Choosing N-representability conditions beyond P, Q and G: 9 electrons in 8 orbitals of V(CN)O⁻ with its V–C bond stretched to 2.35 Å

V(CN)O⁻, linear at the metal, with its V–C bond stretched from 2.00 to 2.35 Å. It lies along z. Bond lengths in Å: C–N 1.17. We keep 9 electrons in 8 atom-centred combinations of ROHF/def2-SVP orbitals of the quartet, and freeze the other 36. They are 1 = sp(C), 2 = px(C), 3 = px(N), 4 = py(C), 5 = py(N), 6 = sd(V), 7 = dxy(V), 8 = dx²−y²(V).

H = Σ h_pq E_pq + ½ Σ (pq|rs)(E_pq E_rs − δ_qr E_ps), where E_pq = a_p†a_q + b_p†b_q, and a and b annihilate up and down electrons. Our bounds are for this finite model, defined by these rounded integrals, with h_pq = h_qp, (pq|rs) = (qp|rs) = (rs|pq) and all others zero. All energies are in millihartree.
h11 = −3231, h22 = −2978, h33 = −2702, h44 = −2978, h55 = −2702, h66 = −2135, h77 = −2609, h88 = −2609, h16 = 29, h23 = −138, h45 = −138
(11|11) = 606, (11|22) = 525, (11|33) = 294, (11|44) = 525, (11|55) = 294, (11|66) = 245, (11|77) = 274, (11|88) = 274, (22|22) = 616, (22|33) = 376, (22|44) = 552, (22|55) = 365, (22|66) = 198, (22|77) = 213, (22|88) = 213, (33|33) = 733, (33|44) = 365, (33|55) = 658, (33|66) = 142, (33|77) = 148, (33|88) = 148, (44|44) = 616, (44|55) = 376, (44|66) = 198, (44|77) = 213, (44|88) = 213, (55|55) = 733, (55|66) = 142, (55|77) = 148, (55|88) = 148, (66|66) = 379, (66|77) = 469, (66|88) = 469, (77|77) = 726, (77|88) = 695, (88|88) = 726
(12|12) = 73, (13|13) = 3, (14|14) = 73, (15|15) = 3, (16|16) = 3, (17|17) = 1, (18|18) = 1, (23|23) = 8, (24|24) = 32, (25|25) = 1, (26|26) = 1, (34|34) = 1, (35|35) = 37, (45|45) = 8, (46|46) = 1, (67|67) = 22, (68|68) = 22, (78|78) = 15
(11|16) = −5, (11|23) = −19, (11|45) = −19, (22|16) = 1, (22|18) = 1, (22|23) = −11, (22|45) = −10, (22|68) = 1, (33|16) = 2, (33|23) = −15, (33|45) = −14, (44|16) = 1, (44|18) = −1, (44|23) = −10, (44|45) = −11, (44|68) = −1, (55|16) = 2, (55|23) = −14, (55|45) = −15, (66|16) = −16, (66|23) = −3, (66|45) = −3, (77|16) = −25, (77|23) = −4, (77|45) = −4, (88|16) = −25, (88|23) = −4, (88|45) = −4
(12|13) = −9, (12|26) = 3, (12|28) = 1, (12|47) = 1, (14|15) = −9, (14|27) = 1, (14|46) = 3, (14|48) = −1, (17|24) = 1, (17|67) = −1, (18|68) = −1, (23|45) = 5, (24|35) = 5, (24|67) = 1, (25|34) = 1

How cheaply can we bound the energy E of the lowest quartet to within 0.15? The variational 2-RDM (two-electron reduced density matrix) lower bound, or bootstrap, is a semidefinite program. Its unknowns are the one- and two-body moments (expectation values), and it minimizes ⟨H⟩ under conditions that the true state meets. The moments that it finds, the minimizer, need not be those of any state. They can be taken real, and averaged over spin rotations and the changes of orbitals' signs that leave H unchanged. For an open shell, averaging over rotations makes the program smaller but the bound weaker. We start with the sum rules ⟨N⟩ = 9, ⟨E_pq N⟩ = 9⟨E_pq⟩ and ⟨S²⟩ = 15/4, and with ⟨O†O⟩ ≥ 0 for every O that removes two electrons (the P condition), adds two (Q) or moves one (G). At each step we try further conditions, going on to larger ones, up to a limit, if none gains much. We shortlist them by their results, and from that list keep the cheapest that meets the target, or else the cheapest that gains at least nine tenths as much as the best.

For orbital 1, say, α1 = a1†a1, β1 = b1†b1, α1′ = 1 − α1, n1 = E11, m1 = 2 − n1, q1 = n1 − 1, S1 is its spin, and z1 and s1 project on zero and single occupation. A configuration lists the number of electrons in each orbital. The upper bound comes from a trial state, here the lowest quartet eigenvector, at −14142.476. Its main configurations, with their weights rounded down, are 21111111 38.0%, 20211111 15.7%, 21102111 15.7%, 21120111 6.5%, 22011111 6.5%, 20220111 6.3%. Numbers are computed in floating point unless they are called proved. Proved bounds are rounded outwards. Unproved energies and gains can be off by 1 in their last digit, as we round them so that they add up. Working uses the printed numbers, an expectation value given without working uses the unrounded moments, and a 0 may be a small number rounded.

Step 1. P, Q and G give −14146.943, which leaves a gap of 4.467. We show a few of the moments, rounded, in units of 10⁻⁴. We mostly pick ones that differ a lot from the trial state's, or that a test below depends on.
moment | meaning | trial state | minimizer
q6 | excess electrons in sd(V) | 75 | 160
s5 | py(N) singly occupied | 6096 | 6166
q6q7 | excess electrons in sd(V) times excess electrons in dxy(V) | 0 | −12
q6q8 | excess electrons in sd(V) times excess electrons in dx²−y²(V) | 0 | −11
S2·S8 | spin correlation of px(C) and dx²−y²(V) | 6 | 53
S4·S8 | spin correlation of py(C) and dx²−y²(V) | 6 | 53
E21² | a pair from sp(C) to px(C) | −379 | −556
Against the trial state, the minimizer changes the terms of H that move no electrons by −5.57. Among the others, it saves most on moving a pair from sp(C) to px(C) (−1.30), then a pair from sp(C) to py(C) (−1.30).

Erdahl's T1 condition is ⟨O†O + OO†⟩ ≥ 0 for any sum O of products of three annihilators. The three-body terms cancel. T2 is like T1, but for products of a creator followed by two annihilators. The negative eigenvalues of the whole T1 matrix, over spin orbitals, add up to −4118 in those units, with most weight on products of the orbitals 237 (6%), 457 (6%), 238 (6%) and 458 (6%). Those of T2 add up to −18507, led by 7†23 (1%), 7†45 (1%), 8†23 (1%) and 8†45 (1%).

To find the numbered tests, we scan thousands of simple inequalities at the minimizer, and pick a few that it breaks, favouring short ones with a large estimated gain. For contrast, we sometimes add one that it meets.

(1) X = q6 + q7 + q8, the electrons in sd(V), dxy(V) and dx²−y²(V) less 3, takes integer values, so X² ≥ X.
⟨X⟩ = ⟨q6 + q7 + q8⟩ = 160 + 2 + 2 = 164
⟨X²⟩ = ⟨3 − s6 − s7 − s8 + 2 q6q7 + 2 q6q8 + 2 q7q8⟩ = 30000 − 9839 − 9998 − 9998 + 2(−12) + 2(−11) + 2(2) = 123
⟨½X(X − 1)⟩ = ½(123) − ½(164) = −20.5, which is impossible. The trial state gives 0.

(2) X = β6 + α7 + β7 + α8 + β8 − 2 takes integer values, so X(X − 1) ≥ 0.
⟨½X(X − 1)⟩ = ⟨3 − 2 β6 − 2 α7 − 2 β7 − 2 α8 − 2 β8 + β6α7 + β6β7 + β6α8 + β6β8 + α7β7 + α7α8 + β7α8 + α7β8 + β7β8 + α8β8⟩ = 30000 − 2(5080) − 2(5001) − 2(5001) − 2(5001) − 2(5001) + 1719 + 3356 + 1719 + 3357 + 2 + 3335 + 1668 + 1668 + 3335 + 2 = −7, which is impossible. The trial state gives 0.

(3) This tests the amplitude for moving an electron from py(C) to py(N) with the T1 operators u = a4a5b5, v = a1b1a4 and w = a1b1a5, writing (u,v) for ⟨u†v + vu†⟩.
(u,u) = ⟨α4α5β5 + α4′α5′β5′⟩ = ⟨1 − α4 − α5 − β5 + α4α5 + α4β5 + α5β5⟩ = 10000 − 4418 − 5593 − 5593 + 19 + 3077 + 2510 = 2
(v,v) = ⟨α1β1α4 + α1′β1′α4′⟩ = ⟨α4 + α1′β1′ − α1′α4 − β1′α4⟩ = 4418 + 63 − 64 − 73 = 4344
(w,w) = ⟨α1β1α5 + α1′β1′α5′⟩ = ⟨α5 + α1′β1′ − α1′α5 − β1′α5⟩ = 5593 + 63 − 61 − 51 = 5544
(u,v) = ⟨a5†b5†b1a1⟩ = −184
(u,w) = ⟨−a4†b5†b1a1⟩ = −306
(v,w) = ⟨a5†a4 − a5†a4α1′ − a5†a4β1′⟩ = 4633 − 5 − 1 = 4627
For O = 7u − v + w, (O,O) = 49(2) + 4344 + 5544 − 14(−184) + 14(−306) − 2(4627) = −976, which is impossible. The trial state gives 477.

Braces limit O to some orbitals. Three sets in braces give the orbitals for each of O's three factors. Doublet or quartet limits O to that spin. We can ask that a few orbitals have a positive reduced density matrix, with only the electron numbers and spins that the other orbitals can complete. Its higher moments are new unknowns, shared with any other condition on those orbitals.
A condition's cost is its number of Lagrange multipliers: one for an equation or inequality, and r(r + 1)/2 for each spin block with r rows, which makes 6304 for P, Q and G. Its least eigenvalue is that of its matrix at the current minimizer, in the moments' units, with a row for each distinct product of operators. Its gain is the rise in the bound when we add it and solve again. A density matrix has a row for each allowed state. Higher moments are chosen to make the least eigenvalue as large as possible, even where kept conditions share them.
To search for good orbitals for a type of condition, we estimate the gains of many choices, solve with up to three of the most promising, and list the best. Other candidates may just take the orbitals of a numbered test. In all we solve with 20 conditions, and list 12. From a long list like this one we also drop some at random, but never the best of all.
condition | cost | least eigenvalue | gain
(2) alone | 1 | – | 0.100
(1) alone | 1 | – | 0.072
T1 on {1,4,5} | 37 | −25 | 0.244
(1) for every choice of orbitals | 56 | – | 0.113
density matrix of {6,7,8} | 104 | −0.49 | 0.105
density matrix of {1,4,5} | 104 | −2.3 | 0.375
quartet T1 on {1,2,3,4,5,6} | 210 | −21 | 0.108
T1 on {1,4,5,6} | 220 | −26 | 0.301
T2 on {4,5}†{2,3}{2,3,4,5} | 355 | −25 | 0.421
density matrices of {1,2,3}, {1,4,5}, {2,4,5} and {3,4,5} | 416 | −2.4 | 1.594
T1 on {1,2,3,4,5} | 875 | −52 | 1.537
density matrix of {1,2,3,5} | 878 | −1.2 | 1.974
We keep the density matrix of {1,2,3,5}, and the gap falls to 2.493.

Step 2.
moment | meaning | trial state | minimizer
S2·S6 | spin correlation of px(C) and sd(V) | 14 | 342
S3·S7 | spin correlation of px(N) and dxy(V) | −6 | −287
S4·S5 | spin correlation of py(C) and py(N) | −4550 | −4602
S5·S6 | spin correlation of py(N) and sd(V) | −14 | −152
E41² | a pair from sp(C) to py(C) | −379 | −476

The negative eigenvalues of T1 add up to −2993, led by 236 (9%), 237 (7%), 457 (6%) and 456 (5%). Those of T2 add up to −12999, led by 7†23 (2%), 6†23 (2%), 3†37 (2%) and 6†45 (2%).

(4) This tests the amplitude for moving an electron from px(C) to px(N) with the T1 operators u = a2a4a5 and v = a3a4a5.
(u,u) = ⟨α2α4α5 + α2′α4′α5′⟩ = ⟨1 − α2 − α4 − α5 + α2α4 + α2α5 + α4α5⟩ = −2, which is already impossible
(v,v) = ⟨α3α4α5 + α3′α4′α5′⟩ = ⟨1 − α3 − α4 − α5 + α3α4 + α3α5 + α4α5⟩ = 4
(u,v) = ⟨−a3†a2 + a3†a2α4 + a3†a2α5⟩ = 10
For O = u − v, (O,O) = −2 + 4 − 2(10) = −18, which is impossible. The trial state gives 1.

(5) This tests a diagonal element of T2 on py(C), py(N) and sd(V), with u = b6†a4a5.
(u,u) = ⟨α4α5β6′ + α4′α5′β6⟩ = ⟨β6 + α4α5 − α4β6 − α5β6⟩ = 5055 + 16 − 2242 − 2878 = −49, which is impossible. The trial state gives 17.5.

We solve with 12 conditions, and list 9.
condition | cost | least eigenvalue | gain
(4) with any coefficients | 3 | −9.5 | 0.037
T2 on {6}†{4}{5} | 4 | −50 | 0.008
T2 on {2,3,4}†{2,5}{3,4} | 378 | −15 | 0.257
density matrices of {1,2,3}, {1,4,5}, {2,4,5} and {3,4,5} | 416 | −2.1 | 1.254
T2 on {4,5,6} | 423 | −66 | 0.008
quartet T1 on {1,2,3,4,5,6,7} | 630 | −50 | 0.060
quartet T2 on {1,2,3,4}†{1,3,4,5}{2,3,4,5} | 820 | −24 | 0.629
T1 on {1,2,3,4,5} | 875 | −28 | 0.723
density matrix of {2,3,4,5} | 878 | −0.77 | 1.231
We keep the density matrices of {1,2,3}, {1,4,5}, {2,4,5} and {3,4,5}, and the gap falls to 1.239.

Step 3.
moment | meaning | trial state | minimizer
q6 | excess electrons in sd(V) | 75 | 103
q6q8 | excess electrons in sd(V) times excess electrons in dx²−y²(V) | 0 | −3
S2·S6 | spin correlation of px(C) and sd(V) | 14 | 325
S5·S6 | spin correlation of py(N) and sd(V) | −14 | −293
E61 | an electron from sp(C) to sd(V) | 857 | 937

The negative eigenvalues of T1 add up to −2575, led by 458 (8%), 456 (7%), 236 (6%) and 457 (5%). Those of T2 add up to −10671, led by 8†45 (3%), 7†45 (2%), 5†58 (2%) and 4†48 (2%).

(6) X = q6 + q7 + 2 q8 takes integer values, so X² ≥ X.
⟨X⟩ = ⟨q6 + q7 + 2 q8⟩ = 103 + 0 + 2(0) = 103
⟨X²⟩ = ⟨6 − s6 − s7 − 4 s8 + 2 q6q7 + 4 q6q8 + 4 q7q8⟩ = 60000 − 9896 − 9999 − 4(9999) + 2(−4) + 4(−3) + 4(1) = 93
⟨½X(X − 1)⟩ = ½(93) − ½(103) = −5, which is impossible. The trial state gives 0.

T2′ extends T2 by letting each of its two squares add its own single annihilators, on any of the same orbitals, to O. The stability condition is ⟨[O†, [H, O]]⟩ ≥ 0 for every combination O of the E_pq, which keeps N and S and so can't lower the energy.
We solve with 18 conditions, and list 12.
condition | cost | least eigenvalue | gain
(6) alone | 1 | – | 0.007
(6) for every choice of orbitals | 168 | – | 0.020
quartet T2 on {2,3,4,5} | 300 | −6.4 | 0.066
T2 on {1,6}†{1,6}{2,4,7} | 378 | −6.3 | 0.100
density matrices of all pairs | 420 | −3.2 | 0.010
quartet T1 on {1,2,3,4,5,6,8} | 630 | −25 | 0.079
T1 on {1,4,5,6,7} | 875 | −64 | 0.071
density matrix of {1,2,4,5} | 878 | −0.34 | 0.784
density matrix of {2,3,4,5} | 878 | −0.25 | 0.149
stability condition | 2080 | – | 0.000
T1 on {1,2,3,4,5,6} | 2695 | −49 | 0.335
T2′ on {1,2,3,4,5}†{1,2,4}{2,4,5} | 3705 | −9.9 | 0.333
We keep the density matrix of {1,2,4,5}, and the gap falls to 0.455.

Step 4.
moment | meaning | trial state | minimizer
S2·S6 | spin correlation of px(C) and sd(V) | 14 | 335
S4·S6 | spin correlation of py(C) and sd(V) | 14 | 333
S5·S6 | spin correlation of py(N) and sd(V) | −14 | −329
E61 | an electron from sp(C) to sd(V) | 857 | 883
E32E54 | electrons from px(C) to px(N) and from py(C) to py(N) | 7140 | 7058
Against the trial state, the minimizer changes the terms of H that move no electrons by −0.60. Among the others, it saves most on moving an electron from sp(C) to sd(V) (−0.17), then two electrons from px(C) and py(C) to px(N) and py(N) (−0.07), then a pair from sp(C) to py(C) (−0.05).

The negative eigenvalues of T1 add up to −1574, led by 678 (8%), 236 (7%), 456 (7%) and 778 (7%).

(7) This tests the spins and occupations of px(C), px(N) and py(N) with the T2 operators u = b4†a4a5, v = b3†a3a5, w = b2†a2a5 and x = b6†a5a6.
(u,u) = ⟨α4β4′α5 + α4′β4α5′⟩ = ⟨β4 − α4β4 + α4α5 − β4α5⟩ = 15
(v,v) = ⟨α3β3′α5 + α3′β3α5′⟩ = ⟨β3 − α3β3 + α3α5 − β3α5⟩ = 3212
(w,w) = ⟨α2β2′α5 + α2′β2α5′⟩ = ⟨β2 − α2β2 + α2α5 − β2α5⟩ = 2873
(x,x) = ⟨α5α6β6′ + α5′α6′β6⟩ = ⟨β6 + α5α6 − α5β6 − α6β6⟩ = 4740
(u,v) = ⟨−a3†b4†b3a4⟩ = −177
(u,w) = ⟨−a2†b4†b2a4⟩ = 162
(u,x) = ⟨a4†b6†b4a6⟩ = −222
(v,w) = ⟨−a2†b3†b2a3⟩ = −3034
(v,x) = ⟨a3†b6†b3a6⟩ = 217
(w,x) = ⟨a2†b6†b2a6⟩ = −224
For O = 19u + 7v + 6w + x, (O,O) = 361(15) + 49(3212) + 36(2873) + 4740 + 266(−177) + 228(162) + 38(−222) + 84(−3034) + 14(217) + 12(−224) = −2117, which is impossible. The trial state gives 5813. Mixing in 2117/7930 ≈ 27% of the trial state would repair it, so alone it can close at most that much of the gap.

We solve with 9 conditions, and list 6.
condition | cost | least eigenvalue | gain
(7) alone | 1 | – | 0.008
(7) with any coefficients | 10 | −5.6 | 0.021
density matrices of all pairs | 420 | −4.9 | 0.024
quartet T1 on {1,2,3,4,5,6,7} | 630 | −4.2 | 0.013
density matrix of {2,3,4,5} | 878 | −0.28 | 0.144
T1 on {1,2,3,4,5,6} | 2695 | −78 | 0.106
The last addition has raised the gain of the density matrices of all pairs from 0.010 to 0.024. We keep the density matrix of {2,3,4,5}, and the gap falls to 0.311.

Step 5. The unit is now 10⁻⁵.
moment | meaning | trial state | minimizer
m1q7 | holes in sp(C) times excess electrons in dxy(V) | 0 | 55
S2·S6 | spin correlation of px(C) and sd(V) | 136 | 1577
S4·S6 | spin correlation of py(C) and sd(V) | 136 | 1564
E61 | an electron from sp(C) to sd(V) | 8569 | 8861
E82E74 | electrons from px(C) to dx²−y²(V) and from py(C) to dxy(V) | 0 | 8255

The negative eigenvalues of T1 add up to −19321, led by 778 (6%), 788 (6%), 236 (6%) and 678 (6%). Those of T2 add up to −89938, led by 7†45 (2%), 7†23 (2%), 8†23 (2%) and 8†45 (2%).

(8) This tests the amplitude for moving two electrons from px(C) and py(C) to dxy(V) and dx²−y²(V) with the T2 operators u = b2†a7b7, v = b8†a4b7 and w = b8†b4a7.
(u,u) = ⟨β2′α7β7 + β2α7′β7′⟩ = ⟨β2 − β2α7 − β2β7 + α7β7⟩ = −2, which is already impossible
(v,v) = ⟨α4β7β8′ + α4′β7′β8⟩ = ⟨β8 + α4β7 − α4β8 − β7β8⟩ = 16666
(w,w) = ⟨β4α7β8′ + β4′α7′β8⟩ = ⟨β8 + β4α7 − β4β8 − α7β8⟩ = 33052
(u,v) = ⟨−a7†b8†b2a4⟩ = −1375
(u,w) = ⟨−b7†b8†b4b2⟩ = 2753
(v,w) = ⟨−a4†b7†b4a7⟩ = 280
For O = 18u + v − w, (O,O) = 324(−2) + 16666 + 33052 + 36(−1375) − 36(2753) − 2(280) = −100098, which is impossible. The trial state gives 49907.

(9) X = α7 + β7 + α8 + β8 − β1′ − 1 takes integer values, so X(X − 1) ≥ 0.
⟨½X(X − 1)⟩ = ⟨1 + 2 β1′ − α7 − β7 − α8 − β8 − β1′α7 − β1′β7 − β1′α8 − β1′β8 + α7β7 + α7α8 + β7α8 + α7β8 + β7β8 + α8β8⟩ = 100000 + 2(704) − 50000 − 50000 − 50000 − 50000 − 445 − 287 − 444 − 287 + 2 + 33334 + 16668 + 16668 + 33334 + 2 = −47, which is impossible. The trial state gives 0.2.

Three-positivity is ⟨O†O⟩ ≥ 0 for every O with terms of degree one and three, with the three-body moments as new unknowns.
We solve with 20 conditions, and list 12.
condition | cost | least eigenvalue | gain
(9) alone | 1 | – | 0.006
T2 on {2,8}†{7}{4,7} | 24 | −346 | 0.004
(9) for every choice of orbitals | 168 | – | 0.008
density matrix of {1,3,5,6} | 878 | −2.7 | 0.081
three-positivity on {1,5,6} | 1094 | −57 | 0.030
T2 on {2,4,7,8} | 2380 | −443 | 0.007
T1 on {1,2,3,4,5,6} | 2695 | −858 | 0.040
T1 on {1,2,4,6,7,8} | 2695 | −485 | 0.039
three-positivity on {1,3,5,6} | 5732 | −62 | 0.071
T1 on {1,2,3,4,5,6,7} | 6958 | −888 | 0.070
T2′ on {2,3,4,5,6} | 10455 | −1290 | 0.027
all of T1 | 15792 | −917 | 0.117
We keep all of T1, and the gap falls to 0.194.

Step 6.
moment | meaning | trial state | minimizer
z1 | sp(C) empty | 296 | 301
S1·S7 | spin correlation of sp(C) and dxy(V) | 188 | 308
S2·S6 | spin correlation of px(C) and sd(V) | 136 | 1178
S4·S6 | spin correlation of py(C) and sd(V) | 136 | 1151
E61 | an electron from sp(C) to sd(V) | 8569 | 8754

The negative eigenvalues of T2 add up to −4251, led by 1†17 (8%), 1†18 (8%), 1†16 (5%) and 1†12 (3%).

(10) W = S1·S3 − 3 S1·S7 vanishes unless sp(C) has an unpaired electron. If only orbital 3 has one too, W ≥ −¾, and if only 7 has, W ≥ −¾. If both have, W is −½ in the quartet and ½ ± ½√13 in the doublets. So, rounding down, W ≥ −(11/8) s1.
⟨(11/8) s1 + S1·S3 − 3 S1·S7⟩ = (11/8)(782) + (−43) − 3(308) ≈ 108, so it holds. The trial state gives 455.

(11) The spin of dxy(V) can couple to sp(C) only while that holds one electron, and S1·S7 is −¾ in a singlet and ¼ in a triplet. So S1·S7 ≤ ¼ s1.
⟨¼ s1 − S1·S7⟩ = ¼(782) − 308 = −112.5, which is impossible. The trial state gives 0.6.

condition | cost | least eigenvalue | gain
(10) alone | 1 | – | 0.000
density matrix of {1,7} | 15 | −56 | 0.001
(11) for every choice of orbitals | 56 | – | 0.002
density matrix of {1,3,5,6} | 878 | −2.0 | 0.057
T2 on {1,2,3,4,5}†{1,3,4,6}{1,2,4,5,6,8} | 23205 | −108 | 0.032
quartet T2 | 25200 | −56 | 0.089
We keep the density matrix of {1,3,5,6}, and the gap falls to 0.137.

These six additions cost 19720, and meet the target. Leaving out each addition in turn would lose 0.366, 0.000, 0.275, 0.074, 0.093 and 0.057. So the density matrices of {1,2,3}, {1,4,5}, {2,4,5} and {3,4,5}, the costliest that the target can spare, could now be dropped, which would save 416 and leave a gap of 0.137. For comparison, P, Q and G would leave 2.450 with all of T1 at a cost of 15792, or 0.710 with all of T2′ at a cost of 164856.

For the member of the multiplet with Sz = S, which S₊ annihilates, instead of the average over rotations, P, Q and G alone would cost 18200 and leave an energy gap of 3.715.

For the conditions that we kept, the Lagrange multipliers write H as a constant plus terms with nonnegative expectation values (a sum-of-squares certificate, too long to print). Rounding them and the trial state, checking in exact arithmetic and rounding the result outwards proves −14142.614 ≤ E ≤ −14142.475.
Evaluating the certificate in the trial state shows where the remaining gap is, rounded so as to add up: 0.037 in Q, 0.051 in G, 0.003 in the density matrix of {1,2,3,5}, 0.004 in the density matrix of {1,2,4,5}, 0.002 in the density matrix of {2,3,4,5}, 0.037 in all of T1 and 0.003 in the density matrix of {1,3,5,6}. The other conditions have under 0.001 each.